Delsarte–Yudin and Cohn–Woo three-point bounds for 14 particles on the sphere S² with the Yukawa repulsion exp(−1.5r)/r

N = 14 classical particles lie on the unit sphere in ℝ³, and r is the chord between two. The energy E sums exp(−1.5r)/r over all 91 pairs, and E₀ is its minimum.

Bounds are rounded outwards (lower ones down, upper ones up). The percentages that pairs and triples leave or close come from the printed bounds.

Write exp(−1.5r)/r as f(t), with t = x·y = 1 − r²/2. The zonal polynomials of S² are P₁ = t, P₂ = (3t² − 1)/2, P₃ = (5t³ − 3t)/2, P₄ = (35t⁴ − 30t² + 3)/8, P₅ = (63t⁵ − 70t³ + 15t)/8, P₆ = (231t⁶ − 315t⁴ + 105t² − 5)/16, … By the addition theorem, each structure factor S_k = 1 + (1/7) Σ_pairs P_k(t) is a sum of squares. For h = Σ c_k P_k,
E = 98 c₀ − 7 h(1) + Σ_pairs (f − h) + 7 Σ_(k≥1) c_k S_k,
so E₀ ≥ 98 c₀ − 7 h(1) if h ≤ f and c₁, c₂, … ≥ 0.

Where should h touch f? The uniform moments are ⟨t^j⟩ = 0, 1/3, 0, 1/5, 0, 1/7, … If S₁ to S_m vanished, a particle's 13 partners would have Σ t^j = 14⟨t^j⟩ − 1 = −1, 11/3, −1, 9/5, −1, 1, … up to j = m. Rule m, the Gauss or Radau quadrature for these sums, puts w partners at each root t of a polynomial. As f's derivatives are nonnegative, its Hermite interpolant there is an h ≤ f. Each has c_k ≥ 0, and proves E₀ ≥ 7 Σ w f. The last column is the rule's own 1 + Σ w P_(m+1)(t), which no real configuration can make negative. All entries are calculated from the unrounded t and w.
m | polynomial | t (w) | f(t) | lower bound | S_(m+1)
1 | 13t + 1 | −1/13 (13) | 0.07539 | 6.86 | −5.4
2 | (t + 1)(9t − 2) | −1 (3.18), 2/9 (9.82) | 0.02489, 0.1235 | 9.04 | −5.2
3 | 15t² + 3t − 4 | −0.626 (6.21), 0.426 (6.79) | 0.03708, 0.1871 | 10.498 | −2.7
4 | (t + 1)(10t² − t − 2) | −1 (1.3), −2/5 (6.17), 1/2 (5.53) | 0.02489, 0.04857, 0.2231 | 10.963 | −1.5
5 | 25t³ + 15t² − 9t − 3 | −0.857 (2.58), −0.267 (5.36), 0.524 (5.05) | 0.02882, 0.05767, 0.2372 | 11.0743 | 1.8
At m = 6, the rule has a root outside (−1, 1). Rule 5 has S₇ = 4.8, S₈ = −0.80, S₉ = −0.64, S₁₀ = 1.2, S₁₁ = 0.39. Imposing S_k ≥ 0 up to k = 20 gives 11.0871.

For an explicit h of degree 5, round the nodes to −0.9, −0.9, −0.3, −0.3, 0.5, 0.5 (doubled where h is tangent). Calculated unrounded and shown to 6 decimals, f's divided differences are
order 0: 0.027556, 0.027556, 0.05522, 0.05522, 0.22313, 0.22313
order 1: 0.028455, 0.046107, 0.072607, 0.209888, 0.557825
order 2: 0.029419, 0.044168, 0.171601, 0.434922
order 3: 0.024582, 0.091024, 0.329151
order 4: 0.047458, 0.170091
order 5: 0.087595
h = 0.027556 + 0.028455(t + 0.9) + 0.029419(t + 0.9)² + 0.024582(t + 0.9)²(t + 0.3) + 0.047458(t + 0.9)²(t + 0.3)² + 0.087595(t + 0.9)²(t + 0.3)²(t − 0.5)
= 0.083235 + 0.123352t + 0.145051t² + 0.206806t³ + 0.213889t⁴ + 0.087595t⁵
= 0.174363 + 0.284977 P₁ + 0.218923 P₂ + 0.121653 P₃ + 0.048889 P₄ + 0.011123 P₅.
Here f − h = (t + 0.9)²(t + 0.3)²(t − 0.5)² f⁽⁶⁾(ξ)/720 ≥ 0, h(1) = 0.859928 and E₀ ≥ 11.068.

Could real particles follow rule 5? Call its shells A, B, C. The polynomials ℓ_a = Σ ℓ_ak P_k that are 1 on shell a and 0 on the others are 0.2375 − 0.3154 P₁ + 0.8192 P₂, 0.2478 − 0.7133 P₁ − 1.4294 P₂, 0.5147 + 1.0288 P₁ + 0.6102 P₂. Sums of their products would be uniform averages, so a pair in shell c, at t, would carry 14 Σ ℓ_ak ℓ_bk P_k(t)/n_k − ℓ_a(1)δ_bc − ℓ_b(1)δ_ac triangles with the other sides a and b, where n_k = 1, 3, 5 counts harmonics. The table uses the unrounded t and ℓ, and takes each triangle on one of its sides.
ab on c | Gram determinant | count
AA on A | −2.459 | 0.038
AB on A | −0.932 | −0.151
AC on A | 0.027 | 1.696
BB on A | 0.001 | 2.263
BC on A | 0.16 | 3.252
CC on A | −0.754 | 0.104
BB on B | 0.747 | 1.768
BC on B | 0.657 | 1.507
CC on B | 0.233 | 1.979
CC on C | 0.464 | 1.898
The count is negative for AB on A. The count is positive, although a negative determinant forbids the triangle, for AA on A and CC on A.

For three distinct particles x, y, z let u = x·y, v = x·z, p = y·z − uv and q = (1 − u²)(1 − v²). The zonal polynomials of the azimuths about x become Q₀ = 1, Q₁ = p, Q₂ = 2p² − q, Q₃ = 4p³ − 3pq, Q₄ = 8p⁴ − 8p²q + q², Q₅ = 16p⁵ − 20p³q + 5pq², … Averaged over triples, M_k[i, j] = 12⟨u^i v^j Q_k⟩ + ⟨u^(i+j) (1 − u²)^k⟩ is positive semidefinite, by the same addition theorem, and the Gram determinant requires q ≥ p². A semidefinite program adds this up to total degree D, and interval arithmetic verifies its bound.
D | moments | nearest shells t (w) with w > 0.06, uncertified | lower bound | seconds
10 | 66 | …, −0.44 (2.8), −0.33 (0.3), −0.13 (2.8), 0.46 (0.8), 0.54 (4.2) | 11.0971 | 0.2
12 | 101 | …, −0.49 (1.8), −0.21 (3.7), 0.24 (0.4), 0.5 (3.3), 0.59 (1.5) | 11.1195 | 0.6
14 | 146 | …, −0.41 (2.2), −0.18 (3.1), 0.38 (1), 0.54 (3.8), 0.63 (0.4) | 11.1286 | 4.2
16 | 203 | …, −0.22 (3.5), 0.05 (0.3), 0.45 (2.5), 0.57 (2.5), 0.67 (0.1) | 11.13699 | 18

The best of 1000 numerical descents has, numerically, the point group D6d, 2 kinds of site (12 + 2) and the Delaunay coordinations 5 (×12), 6 (×2). Its pairs lie at t = −1 (×1), −0.894 (×12), −0.590 (×6), −0.453 (×12), −0.205 (×12), −0.192 (×12), 0.453 (×12), 0.483 (×12), 0.603 (×12), where f = 0.02489, 0.02774, 0.03867, 0.04548, 0.06274, 0.06389, 0.1991, 0.2140, 0.2945 (at the unrounded t). Its verified energy gives 11.13699 ≤ E₀ ≤ 11.14676. Pairs alone leave 0.54% of the upper bound. Triples close 16.8% of that at D = 10, 54.3% at D = 12, 69.6% at D = 14 and 83.6% at D = 16, leaving 0.088%.

At D = 12 the gain over pairs (uncertified) falls to 95% without q ≥ p², under 1% without M₁, 39% without M₂, 54% without M₃ and 71% without M₄. It stays above 95% without any one of M₀ and M₅. These tests don't cover the other constraints. At D = 16, S₁ to S₉ are 0, 0.0032, 0.0011, 0.0076, 0.041, 2.5, 3.1, 0.10, 0.14 in the relaxed optimum (where 0 means under 10⁻⁴) and 0, 0.0067, 0, 0.020, 0, 2.5, 3.1, 0.0049, 0.13 in the trial. On the trial, the certificate's slack comes from M₁ (38%), penalized triangles (22%), M₃ (18%), M₄ (9%) and smaller terms (13%). No pair's slack can exceed the gap, so interval bounds on it show that a ground state has every r ≥ 0.54.